Closed-walk bounds for the Γ-matrix Kitaev model on the bilayer honeycomb lattice, K = (1, 1)

Spins 3/2, each with five anticommuting Hermitian matrices Γ that square to 1, sit on the infinite bilayer honeycomb lattice. Its 2D cell has four sites (A1 to A4), and A2(−1,0) is A2 shifted by (−1,0) cells. Each cell's eight bonds form two symmetry classes:
class 1, K₁ = 1: A1–A2, A1–A2(−1,0), A1–A2(0,−1), A3–A4, A3–A4(1,0), A3–A4(0,1) (in a layer, making separate nets)
class 2, K₂ = 1: A1–A4, A2–A3 (rungs, making dimers)
A site uses a different Γ for each of its bonds in H = Σ K ΓᵢΓⱼ. Bound the ground-state energy per site, e, without assuming a flux sector.

Bounds are rounded outwards (lower ones down, upper ones up), and any percentage after “over” down. Gaps come from the printed bounds.

Kitaev's mapping turns H into free Majorana fermions with conserved bond signs uᵢⱼ = −uⱼᵢ = ±1. For the best signs, e = −⟨|ε|⟩/2, averaged over the eigenvalues ε of Mᵢⱼ = iKuᵢⱼ. Row sums show |ε| ≤ 4. The moments μₙ = ⟨εⁿ⟩ count closed walks, and odd loops cancel against their reverses. Let w₁, w₂, w₃ be the mean product of iu around these loops, from −1 (π flux) to 1:
w₁: A1–A2–A3–A4, three squares a cell
w₂: A1–A2–A3–A4–A3(−1,0)–A2(−1,0), six hexagons a cell
w₃: A1–A2–A1(1,0)–A2(1,−1)–A1(1,−1)–A2(0,−1), two hexagons a cell
With ΣK² = 4 at A1,
  μ₂ = 4
  μ₄ = 28 + 6w₁
  μ₆ = 232 + 108w₁ + 18w₂ + 6w₃
  μ₈ = 2098 + 1512w₁ + 456w₂ + 144w₃ + 168v
where −1 ≤ v ≤ 1 averages the 42 further loops a cell that 8 steps can trace.

Cauchy–Schwarz gives e ≥ −√μ₂/2 ≥ −1.0000. An even polynomial that touches t = |ε| from above at 3/2 and 3 uses more:
  8019 + 6075t² − 432t⁴ + 16t⁶ − 13122t = (2t − 3)²(t − 3)²(99 + 36t + 4t²) ≥ 0.
Averaging gives 13122⟨|ε|⟩ ≤ 23935 − 864w₁ + 288w₂ + 96w₃, which is at most 25183, at w₁ = −1, w₂ = 1 and w₃ = 1. So e ≥ −25183/26244 > −0.9596.

For a trial sector, take u = 1 along each bond as listed, but −1 on A1–A2 and A3–A4, repeated in every cell. Then w₁ = −1, w₂ = 1 and w₃ = 1, and this sector has μ₄ = 22 and μ₆ = 148. Hölder's inequality gives e ≤ −√(μ₂³/μ₄)/2 ≤ −0.8528, and polynomials under |ε| of degree 8, 12 and 60 give −0.9366, −0.9512 and −0.9550. An uncertified band sum is −0.9550.

Any even polynomial above |ε| on [0, 4] bounds e from below once every loop is given its worst flux. A linear program picks one of each degree, and Sturm's theorem checks it. An entry keeps the bound of an earlier polynomial, of the same or a lower degree, where that is higher. The last two columns describe the uncertified optimum, and like the gap they use the loop relations.
degree | loop types | e ≥ | with loop relations | relative gap to −0.9550 | touches at t | w₁, w₂, w₃
2 | 0 | −1.0000 | −1.0000 | 4.7% | 2.0 | –
4 | 1 | −0.9780 | −0.9780 | 2.4% | 1.9, 4.0 | −1
6 | 3 | −0.9586 | −0.9586 | 0.38% | 1.5, 2.8 | −1, 1, 1
8 | 8 | −0.9586 | −0.9574 | 0.25% | 1.5, 2.7, 4.0 | −1, 1, 1
10 | 22 | −0.9586 | −0.9556 | 0.063% | 1.4, 2.2, 3.0 | −1, 1, 1
12 | 76 | −0.9586 | −0.9554 | 0.042% | 1.3, 2.2, 2.9, 4.0 | −1, 1, 1
The 3435 loop relations at degree 12 are among the linear inequalities that follow when two loops' signs fix that of a third.

The best lower bound is the table's entry for degree 12 with loop relations, from a separate polynomial that isn't printed. So −0.9554 ≤ e ≤ −0.9550. At degree 12 with the loop relations, w₁ ≥ −0.98 would force e ≥ −0.9546, so over 99% of those squares have π flux; and w₂ ≤ 0.98 would force e ≥ −0.9548, so over 99% of those hexagons have zero flux; and w₃ ≤ 0.89 would force e ≥ −0.9549, so over 94% of those hexagons have zero flux.